Charge transfer with three strictly correlated electrons on 9 sites of a simple cubic lattice

A finite lattice model has three electrons, at most two per site. The sites are A (1,1,0), B (0,1,1), C (1,1,1), D (2,1,1), E (1,0,2), F (2,0,2), G (0,1,2), H (1,1,2), J (2,1,2). The softened Coulomb pair energy 300/√(r² + 9) is rounded to w = 95, 90, 87, 83, 80, 77 at squared distances r² = 1, 2, 3, 4, 5, 6. A pair on one site has w = 100. For 0 ≤ x ≤ 0.5 the mean occupations are ρ = A x, B 0.1 + x, C 0.8 − x, D 0.35, E 0.5 − x, F 0.2, G 0.2, H 0.7 − x, J 0.15 + x. A plan is a mixture of configurations (lists of occupied sites) with these means, and V(x) is the least mean repulsion of any plan.

The pair energies are
    A   B   C   D   E   F   G   H   J
A 100  90  95  90  80  77  80  83  80
B     100  95  83  87  77  95  90  80
C         100  95  90  87  90  95  90
D             100  87  90  80  90  95
E                 100  95  90  95  90
F                     100  80  90  95
G                         100  95  83
H                             100  95
J                                 100

Lower bounds. For a potential u on the sites, let c be the least of repulsion minus summed u over the 156 configurations. Averaging over a plan gives V(x) ≥ c + Σ u_i ρ_i(x), a line of slope u_A + u_B + u_J − u_C − u_E − u_H. Each u below is optimal at the stated x, and a configuration that attains c is in brackets.
1. At x = 0, u = (0, 5, 22, 14, 14, 6, 7, 22, 12) has c = 258 − 36 = 222 (AEH) and Σuρ = 49.8 − 41x, so V ≥ 271.8 − 41x.
2. At x = 0.5, u = (7, 7, 22, 15, 7, 2, 0, 15, 10) has c = 250 − 24 = 226 (ABJ) and Σuρ = 39.45 − 20x, so V ≥ 265.45 − 20x.
3. Lines 1 and 2 cross at x ≈ 0.30, where u = (0, 5, 20, 11.5, 10, 3.5, 3, 16.5, 10) has c = 250 − 20 = 230 (AEJ) and Σuρ = 39.875 − 31.5x, so V ≥ 269.875 − 31.5x.
4. Lines 1 and 3 cross at x ≈ 0.20, where u = (0, 4.5, 20, 12, 10, 3.5, 3, 16.5, 10) has c = 250 − 20 = 230 (AEJ) and Σuρ = 40 − 32x, so V ≥ 270 − 32x.
5. Lines 2 and 3 cross at x ≈ 0.38, where u = (7, 7, 22, 13.5, 7, 0.5, 0, 13.5, 7) has c = 250 − 21 = 229 (ABJ) and Σuρ = 37.125 − 21.5x, so V ≥ 266.125 − 21.5x.

Upper bounds. At both ends, and wherever the highest line changes, a plan attains it:
x = 0: 0.2 CFH + 0.15 CCE + 0.15 CEH + 0.125 DEG + 0.125 DHH + 0.1 BDH + 0.075 CEJ + 0.075 CGJ costs 0.2·272 + 0.15·280 + 0.15·280 + 0.125·257 + 0.125·280 + 0.1·263 + 0.075·270 + 0.075·263 = 271.8.
Lines 1 and 4, x = 1.8/9 = 0.2: 0.3 BDH + 0.2 AFH + 0.2 CGJ + 0.15 CEJ + 0.1 CCE + 0.05 CDE costs 0.3·263 + 0.2·250 + 0.2·263 + 0.15·270 + 0.1·280 + 0.05·272 = 263.6.
Lines 4 and 3, x = 0.125/0.5 = 0.25: 0.3 BDH + 0.15 AFH + 0.15 CEJ + 0.1 AGJ + 0.1 CCE + 0.1 CGJ + 0.05 BDF + 0.05 CCJ costs 0.3·263 + 0.15·250 + 0.15·270 + 0.1·243 + 0.1·280 + 0.1·263 + 0.05·250 + 0.05·280 = 262.
Lines 3 and 5, x = 3.75/10 = 0.375: 0.2375 BDH + 0.2 AGJ + 0.125 BCJ + 0.1125 BDF + 0.1125 CCJ + 0.0875 AEJ + 0.0875 AFH + 0.0375 CCE costs 0.2375·263 + 0.2·243 + 0.125·265 + 0.1125·250 + 0.1125·280 + 0.0875·250 + 0.0875·250 + 0.0375·280 = 258.0625.
Lines 5 and 2, x = 0.675/1.5 = 0.45: 0.2 AGJ + 0.2 BDH + 0.15 ABJ + 0.15 BDF + 0.15 CCJ + 0.05 AEJ + 0.05 AFH + 0.05 BCJ costs 0.2·243 + 0.2·263 + 0.15·250 + 0.15·250 + 0.15·280 + 0.05·250 + 0.05·250 + 0.05·265 = 256.45.
x = 0.5: 0.25 ABJ + 0.2 AGJ + 0.15 BDF + 0.15 BDH + 0.15 CCJ + 0.05 AFH + 0.05 BDJ costs 0.25·250 + 0.2·243 + 0.15·250 + 0.15·263 + 0.15·280 + 0.05·250 + 0.05·258 = 255.45.
Mixing neighbouring plans attains it in between, so V is exact throughout. Its greatest sag below its end-to-end chord is 1.66, and relative to that the largest gap was 57% with 2 lines and 5.9% with 3 or 4.

At a kink two potentials are optimal, so their difference stops a combination of counts n from fluctuating:
x | slope | in every optimal plan
0.2 | −41 → −32 | 4n(A) + 3n(B) − n(F) − 4n(EG) − 7n(H) = −4, and also n(EGH) = 1
0.25 | −32 → −31.5 | n(B) − n(D) = 0
0.375 | −31.5 → −21.5 | 2n(A) + n(BCD) = 2
0.45 | −21.5 → −20 | 2n(J) + n(DFH) = 2
For any bias b between −31.5 and −21.5, V(x) − bx is least at x = 0.375.